Exactly solvable pieces for the spin-3/2 Heisenberg model on the lonsdaleite lattice, J = (1, −2/3)

Spins 3/2 sit on the infinite lonsdaleite lattice (hexagonal diamond). Its 3D cell has four sites (A1 to A4), and A2(−1,0,0) is A2 shifted by (−1,0,0) cells. Each cell's eight bonds form two symmetry classes:
class 1, J₁ = 1: A1–A2, A1–A2(−1,0,0), A1–A2(0,1,0), A3–A4, A3–A4(−1,0,0), A3–A4(0,1,0) (making sheets)
class 2, J₂ = −2/3: A1–A3, A2–A4(0,0,−1) (making dimers)
H = Σ J Sᵢ·Sⱼ counts each bond once, with ħ = 1. Bound the ground-state energy per site, e.

Decimal bounds are rounded outwards (lower ones down, upper ones up). Gaps and percentages come from the printed numbers.

Let cₖ be the mean of ⟨S·S⟩ over class k. The classes have 3/2 and 1/2 bonds per site, so e = (3/2)c₁ − (1/3)c₂. An operator inequality on a small piece, averaged over its symmetry copies, constrains c₁ and c₂ in any state. Minimizing e under such constraints gives a lower bound. A piece's sites are numbered as listed, and a sum of spins shares its letter with its quantum number.

Single bonds allow −15/4 ≤ c₁, c₂ ≤ 9/4, so e ≥ −51/8, with the optimum c = (−15/4, 9/4).

Stars.
(a) On the three-arm star {A1, A2, A2(−1,0,0), A2(0,1,0)}, K = S₂+S₃+S₄ and T = S₁+K give S₁·K = (1/2)T(T+1) − (1/2)K(K+1) − 15/8, with minimum −33/4 at (K, T) = (9/2, 3) (next −27/4 at (7/2, 2), then −21/4 at (5/2, 1)). Its three bonds of class 1 give 3c₁ ≥ −33/4, which the last optimum's −45/4 violates.
By c₂ ≤ 9/4 and (a), e = (1/3)(−c₂) + (1/2)(3c₁) ≥ −3/4 − 33/8 = −39/8, now at c = (−11/4, 9/4).

Trial states give upper bounds.
Put A2 and A4 down and A1 and A3 up in every cell. Then 6 of 6 and 0 of 2 bonds are antiparallel, so c = (−9/4, 9/4) and e ≤ −33/8 = −4.125.
On each antiparallel bond, with i up and j down, now apply exp(−2iθ SˣᵢSʸⱼ), and write s = sin θ, u = cos θ. These gates commute, and a partner of spin S shortens a site's mean spin by u^(2S). Summing 2S over a site's partners gives m = 9. With g = uᵐ⁻¹, a gated bond's ⟨S·S⟩ is multiplied by gᵢgⱼ + s(gᵢ + gⱼ), and any other's by u^(2S) for each partner that its ends don't share:
  c₁ = −(9/4)u¹⁶ − (9/2)su⁸
  c₂ = (9/4)u¹⁸
At s = 0.1, c ≈ (−2.508444, 2.055414) and e ≤ −4.4478.

Each row keeps the pieces above it, except in the last column. Gaps run from the exact fractions above to the −4.4478 of the gated state, relative to its magnitude.
pieces added | inequalities kept for these pieces (the strongest for each left side) | e ≥ | gap | e ≥ from these and single bonds
single bonds | 4 | −6.3750 | 43% | −6.3750
stars | 4 | −4.8750 | 9.6% | −4.8750
Of the inequalities kept in all rows together, three aren't printed above, as no bound in the table needs them.

So −4.8750 ≤ e ≤ −4.4478. The gated state leaves slack 0.1946 in c₂ ≤ 9/4 and 0.7247 in (a). Multiplied by 1/3 and 1/2, that is 15% and 85% of the gap of 0.4272. With e ≤ −4.4478, the inequalities above force −2.750 ≤ c₁ ≤ −2.465; c₂ ≥ 0.968. Separable pairs have c₁ ≥ −9/4, so there are entangled bonds in class 1.